The first electron miniband of a nonpolar ZnO/MgZnO superlattice with three layers in 4 nm

At zero in-plane momentum, an electron's envelope u(z) has H = −(d/dz) p (d/dz) + V, with p = (38.1/m) meV nm² for a relative mass m. These model layers repeat without end:

layer | material | d (nm) | V (meV) | m
1 | Mg0.3Zn0.7O | 1.2 | 420 | 0.3
2 | ZnO | 2 | 0 | 0.24
3 | Mg0.1Zn0.9O | 0.8 | 140 | 0.26

Enclose miniband 1 for all Bloch vectors, in meV.

All bounds are rounded outwards (lower ones down, upper ones up). Widths, gaps and percentages come from the printed bounds.

A free (Neumann) cut lets u jump, so it can only lower the levels. A hard (Dirichlet) one forces u = 0, and can only raise them. Neither leaves any dependence on the Bloch vector. Cutting all three interfaces leaves boxes with levels V + p(jπ/d)², from j = 0 if free and j = 1 if hard. Here p ≈ 127.0, 158.75, 146.54 and pπ²/d² ≈ 870.4, 391.7, 2260. Rounded outwards, the free levels start 0, 140 and the hard ones 392, 1291.

Each level is certified by a count. A layer's solution with end values u and w gives ⟨H − E⟩ = a(u² + w²) − 2buw, where q = √(|E − V|/p), a = pq cot qd and b = pq/sin qd (hyperbolic if E < V). Adding these forms gives an exact Schur complement, a cyclic matrix in which neighbouring interfaces couple by −b (the last by +b if u is antiperiodic). So the levels below E number Σ ⌊qd/π⌋, over layers with E > V, plus that matrix's negative pivots (Wittrick–Williams).

By Floquet theory the bottom of miniband 1 is the first periodic level. At E = 98.7, with p and q unrounded in the later columns:

layer | E − V | q | qd | a | b
1 | −321.3 | 1.5906 | 1.909 | 211.085 | 61.250
2 | 98.7 | 0.7885 | 1.577 | −0.777 | 125.177
3 | −41.3 | 0.5309 | 0.425 | 194.056 | 177.780

From the interface before layer 1, the diagonal is 405.141, 210.308, 193.279 and the corner entry −177.780. These rounded entries have pivots 405, 201, 0.27, of the same signs as the exact ones, so the count is 0 + 0 = 0 and the bottom is above 98.7.

The top of miniband 1 is the first antiperiodic level. At E = 123.4:

layer | E − V | q | qd | a | b
1 | −296.6 | 1.5282 | 1.834 | 204.25 | 63.65
2 | 123.4 | 0.8817 | 1.763 | −27.28 | 142.60
3 | −16.6 | 0.3366 | 0.269 | 187.58 | 180.98

From the interface before layer 1, the diagonal is 391.83, 176.97, 160.30 and the corner entry 180.98. These rounded entries have pivots 392, 167, −0.20, of the same signs as the exact ones, so the count is 0 + 1 = 1 and the top is below 123.4.

Bisecting on the same count gives the levels for each choice of cut:

cut at | bottom ≥ | top ≤ | excess over the last row's width | time
every interface | 0 | 392 | 1496% | –
middle of layer 1 only | 97.6 | 124.7 | 10% | 48 ms on average
middle of layer 2 only | 90 | 308 | 788% | –
middle of layer 3 only | 71.1 | 161.2 | 267% | –
no cut | 98.78 | 123.34 | – | 38 ms

The free cut in layer 1 loses about 1.2 at the bottom. Adding γu² just after it and subtracting γu² just before it changes nothing in the uncut crystal, but makes the bound 98.48 at γ = 21, 98.77 at γ = 42 and 97.37 at γ = 85 meV nm. These γ are chosen from the uncut crystal's edge state, as about half, once and twice its p(du/dz)/u ≈ 42.3 there.

With no cut, the bottom is also at most 98.79 and the top at least 123.33, so the width lies in [24.54, 24.56]. Miniband 2 starts in [329.44, 329.45], so the gap above lies in [206.10, 206.12].